Ground-state bootstrap of two planar rotors with dipole-like coupling

The angles φⱼ have period 2π, and nⱼ = −i ∂/∂φⱼ has no cut-off. H = n₁² + n₂² + V, with
  V = cos 2φ₁ − 9 cos(φ₁ + φ₂) − 3 cos(φ₁ − φ₂) − 6 cos 2φ₂.
Bound the ground energy E₀ on both sides.

Bounds are rounded outwards (lower ones down, upper ones up). Gaps and growth factors come from the printed numbers.

The ground state is invariant under (φ₁, φ₂) → (−φ₁, −φ₂) and (φ₁, φ₂) → (φ₁ + π, φ₂ + π). For an angle θ, write i[H, θ] = 2κm with [θ, m] = i, and V′ = i[m, V]. The stationarity of m sin tθ is the recursion 2κt⟨m cos tθ m⟩ = ⟨V′ sin tθ⟩ − ½κt³⟨cos tθ⟩. For instance, at t = 1:
  θ = 2φ₁: κ = 4, m = 0.5n₁, V′ = −sin 2φ₁ + 4.5 sin(φ₁ + φ₂) + 1.5 sin(φ₁ − φ₂)
    ⟨m cos θ m⟩ = (−2 − 8⟨cos 2φ₁⟩ + 3⟨cos(φ₁ + φ₂)⟩ + 9⟨cos(φ₁ − φ₂)⟩ + 2⟨cos 4φ₁⟩ − 9⟨cos(3φ₁ + φ₂)⟩ − 3⟨cos(3φ₁ − φ₂)⟩)/32
  θ = φ₁ + φ₂: κ = 2, m = 0.5n₁ + 0.5n₂, V′ = −sin 2φ₁ + 9 sin(φ₁ + φ₂) + 6 sin 2φ₂
    ⟨m cos θ m⟩ = 1.125 − 0.25⟨cos(φ₁ + φ₂)⟩ + 0.625⟨cos(φ₁ − φ₂)⟩ + 0.125⟨cos(3φ₁ + φ₂)⟩ − 1.125⟨cos(2φ₁ + 2φ₂)⟩ − 0.75⟨cos(φ₁ + 3φ₂)⟩
  θ = φ₁ − φ₂: κ = 2, m = 0.5n₁ − 0.5n₂, V′ = −sin 2φ₁ + 3 sin(φ₁ − φ₂) − 6 sin 2φ₂
    ⟨m cos θ m⟩ = 0.375 + 0.625⟨cos(φ₁ + φ₂)⟩ − 0.25⟨cos(φ₁ − φ₂)⟩ + 0.125⟨cos(3φ₁ − φ₂)⟩ − 0.375⟨cos(2φ₁ − 2φ₂)⟩ − 0.75⟨cos(φ₁ − 3φ₂)⟩

For a real periodic F, H is the local energy ε = (H exp F)/exp F plus a positive form in the operators ∂ⱼ − ∂ⱼF. Take
  F = 1.2 cos(φ₁ + φ₂) + 0.7 cos(φ₁ − φ₂) + 0.5 cos 2φ₂
  ∂₁F = −1.2 sin(φ₁ + φ₂) − 0.7 sin(φ₁ − φ₂)
  ∂₂F = −1.2 sin(φ₁ + φ₂) + 0.7 sin(φ₁ − φ₂) − sin 2φ₂
  ε = −2.43 + cos 2φ₁ − 7.3 cos(φ₁ + φ₂) − 2.8 cos(φ₁ − φ₂) − 4 cos 2φ₂ + 1.44 cos(2φ₁ + 2φ₂) + 0.49 cos(2φ₁ − 2φ₂) + 1.2 cos(φ₁ + 3φ₂) + 0.7 cos(φ₁ − 3φ₂) + 0.5 cos 4φ₂
A sum of squares proves ε ≥ −11.74, so E₀ ≥ −11.74. With more harmonics,
  F = −0.11 cos 2φ₁ + 1.75 cos(φ₁ + φ₂) + 0.79 cos(φ₁ − φ₂) + 0.53 cos 2φ₂ − 0.07 cos(2φ₁ + 2φ₂) − 0.05 cos(φ₁ + 3φ₂)
  ε = −4.3047 + 0.7084 cos 2φ₁ − 5.5146 cos(φ₁ + φ₂) − 2.918 cos(φ₁ − φ₂) − 3.5608 cos 2φ₂ + 0.0242 cos 4φ₁ − 0.385 cos(3φ₁ + φ₂) − 0.1738 cos(3φ₁ − φ₂) + 2.5815 cos(2φ₁ + 2φ₂) + 0.6241 cos(2φ₁ − 2φ₂) + 1.355 cos(φ₁ + 3φ₂) + 0.8264 cos(φ₁ − 3φ₂) + 0.4828 cos 4φ₂ + 0.0308 cos(4φ₁ + 2φ₂) − 0.479 cos(3φ₁ + 3φ₂) − 0.4984 cos(2φ₁ + 4φ₂) − 0.159 cos(φ₁ + 5φ₂) + 0.0196 cos(4φ₁ + 4φ₂) + 0.028 cos(3φ₁ + 5φ₂) + 0.0125 cos(2φ₁ + 6φ₂)
Now ε ≥ −11.45, so E₀ ≥ −11.45.

At level L, an operator O combines products of up to L of V's exponentials, and of up to L − 1 with one nⱼ. Every state has ⟨O†O⟩ ≥ 0, and the ground state is stationary and has ⟨O†[H, O]⟩ ≥ 0 too. The least and greatest ⟨H⟩ that they allow bound E₀, by exactly checked semidefinite duals. The gap is from the lower bound to the best trial energy, relative to the zero-point energy, E₀ − min V ≈ 5.89.

L | operators | lower, from ⟨O†O⟩ alone | lower | upper | gap | seconds
1 | 11 | −11.59 | −11.51 | none | 0.068 | 0.08
2 | 43 | −11.134 | −11.1120 | −10.49 | 4.8×10⁻⁴ | 0.8
3 | 99 | −11.1131 | −11.109233 | −11.077 | 9.3×10⁻⁶ | 12

Trial states give E₀ ≤ −11.025 (a product state) and E₀ ≤ −11.109178 (all |nⱼ| ≤ 15). With constraints left out at level 2:

restriction | lower | distance from the best trial energy grows by
no exponential multiplies an nⱼ | −11.190 | ×29
only multiples of one term's angle | −11.1137 | ×1.6
no product of two exponentials | −11.125 | ×5.6
no new operator uses φ₁ − φ₂ | −11.1157 | ×2.3
no new operator uses 2φ₂ | −11.1151 | ×2.1

The constraints bound other means too. The last two columns are uncertified.

mean of | certified at level 2, with ⟨H⟩ ≤ the trial energy | an optimum of ⟨O†O⟩ ≥ 0 at level 1 | product state
cos(φ₁ − φ₂) | [0.7848, 0.7876] | 0.79 | 0.82
cos(φ₁ + φ₂) | [0.84191, 0.84272] | 0.84 | 0.82
cos 2φ₁ | [0.5777, 0.5803] | 0.58 | 0.60
cos 2φ₂ | [0.7564, 0.7587] | 0.76 | 0.77
n₁² | [0.9424, 0.9498] | 0.83 | 0.97
n₁n₂ | [0.2295, 0.2386] | 0.23 | 0 within 10⁻⁴
n₂² | [1.845, 1.860] | 1.51 | 1.87

The mean of cos 2φ₁ is provably positive, so that term is frustrated. The harmonic approximation min V + ½Σω, with min V ≈ −17 and ω ≈ 3.68, 8.63, gives −10.845, which is provably too high.